Two unequal rooms joined by two doors

The hard box 0 < x < 23, 0 < y < 12 has a thin hard wall at x = 14, open for 0 < y < 1 and 9 < y < 12. Bound the lowest levels of the continuum −∇².

Bounds, including those on the lowest level's shift, are rounded outwards (lower ones down, upper ones up). Gaps, percentages and the shift come from the printed numbers.

Without the wall, the first levels are 673π²/76176 = 0.08720 and 1105π²/76176 = 0.1432. With the doors shut, the first is 85π²/7056 = 0.11889404. At energy E, the mode sin qy with q = mπ/12 has κ = √(q² − E), and with unit value at the wall and zero at both ends, its slope drops there by D = κ(coth 14κ + coth 9κ).

Weinstein's method lowers the levels by relaxing ψ = 0 on the wall to the single condition ∫gψ dy = 0. Take g = −3 on (1, 1.25), 4 on (1.25, 8.75) and 12 on (8.75, 9), so that G = ∫g sin qy dy = [−3 cos(q) + 7 cos(5q/4) + 8 cos(35q/4) − 12 cos(9q)]/q. At E = 0.118:

m | κ | D | G | G²/D ≤
1 | 0.2223985i | −8.039 | 26.514 | −87.44
2 | 0.39517 | 0.7910 | 3.650 | 16.85
3 | 0.7063 | 1.413 | −0.084 | 0.01
4 | 0.9893 | 1.979 | 4.378 | 9.69
5 | 1.263 | 2.526 | −4.722 | 8.83
6 | 1.533 | 3.066 | 0.244 | 0.02
7 | 1.800 | 3.600 | −1.598 | 0.71
8 | 2.066 | 4.132 | −4.600 | 5.13
9 | 2.331 | 4.662 | 0.925 | 0.19
10 | 2.5954 | 5.191 | −3.519 | 2.39

The later terms add at most 10.35, for a total of at most −33.27. A negative total means that the constraint removes the one level below E, so λ₁ ≥ 0.118. From above, let ψ solve −∇²ψ = Eψ in each room. Across the doors it is piecewise linear, with 0 at the ends and 1 at 0.5, 6 at 9.5 and 6 at 10.5. Its transform is F = [4 sin(q/2) − 2 sin(q) − 12 sin(9q) + 12 sin(19q/2) + 4 sin(21q/2)]/q². At E = 0.1186:

m | κ | D | F | F²D ≤
1 | 0.2237433i | −24.46 | 5.1804 | −656.4
2 | 0.3944 | 0.7895 | −8.697 | 59.8
3 | 0.7059 | 1.412 | 10.397 | 152.7
4 | 0.9890 | 1.978 | −8.875 | 155.8
5 | 1.263 | 2.526 | 6.488 | 106.4
6 | 1.5326 | 3.065 | −2.235 | 15.4
7 | 1.800 | 3.600 | −0.190 | 0.2
8 | 2.066 | 4.132 | 2.764 | 31.6
9 | 2.331 | 4.662 | −2.220 | 23.0
10 | 2.595 | 5.190 | 2.128 | 23.6

The later terms add at most 81.8, for a total of at most −6.1. This has the sign of ∫|∇ψ|² − Eψ², so λ₁ ≤ 0.1186. With several functions of each kind the sums become matrices, whose negative eigenvalues count the levels. The first row below starts afresh, with a constant g on each piece of wall and a single hat function in each door, and later rows subdivide these, most finely near the wall's tips.

functions g, ψ | λ₁ | λ₂ | λ₃ | λ₄ | λ₁'s gap/shift | time
1, 2 | 0.11803 to 0.11869 | 0.1864 to 0.1896 | 0.2626 to 0.2691 | 0.298 to 0.324 | 200% | 0.2 s
6, 5 | 0.118512 to 0.118581 | 0.1888 to 0.1892 | 0.2682 to 0.2686 | 0.3227 to 0.3234 | 21% | 0.1 s
12, 12 | 0.118557 to 0.118568 | 0.1890 to 0.1891 | 0.2684 to 0.2685 | 0.3232 to 0.3234 | 3.3% | 0.2 s
24, 27 | 0.1185630 to 0.1185644 | 0.1890 to 0.1891 | 0.2684 to 0.2685 | 0.3233 to 0.3234 | 0.42% | 0.4 s

The shift of λ₁ from the shut room is 0.0003296 to 0.0003311, and the table divides by the first. That is 1.0% of what removing the wall would give, with 33% of it open.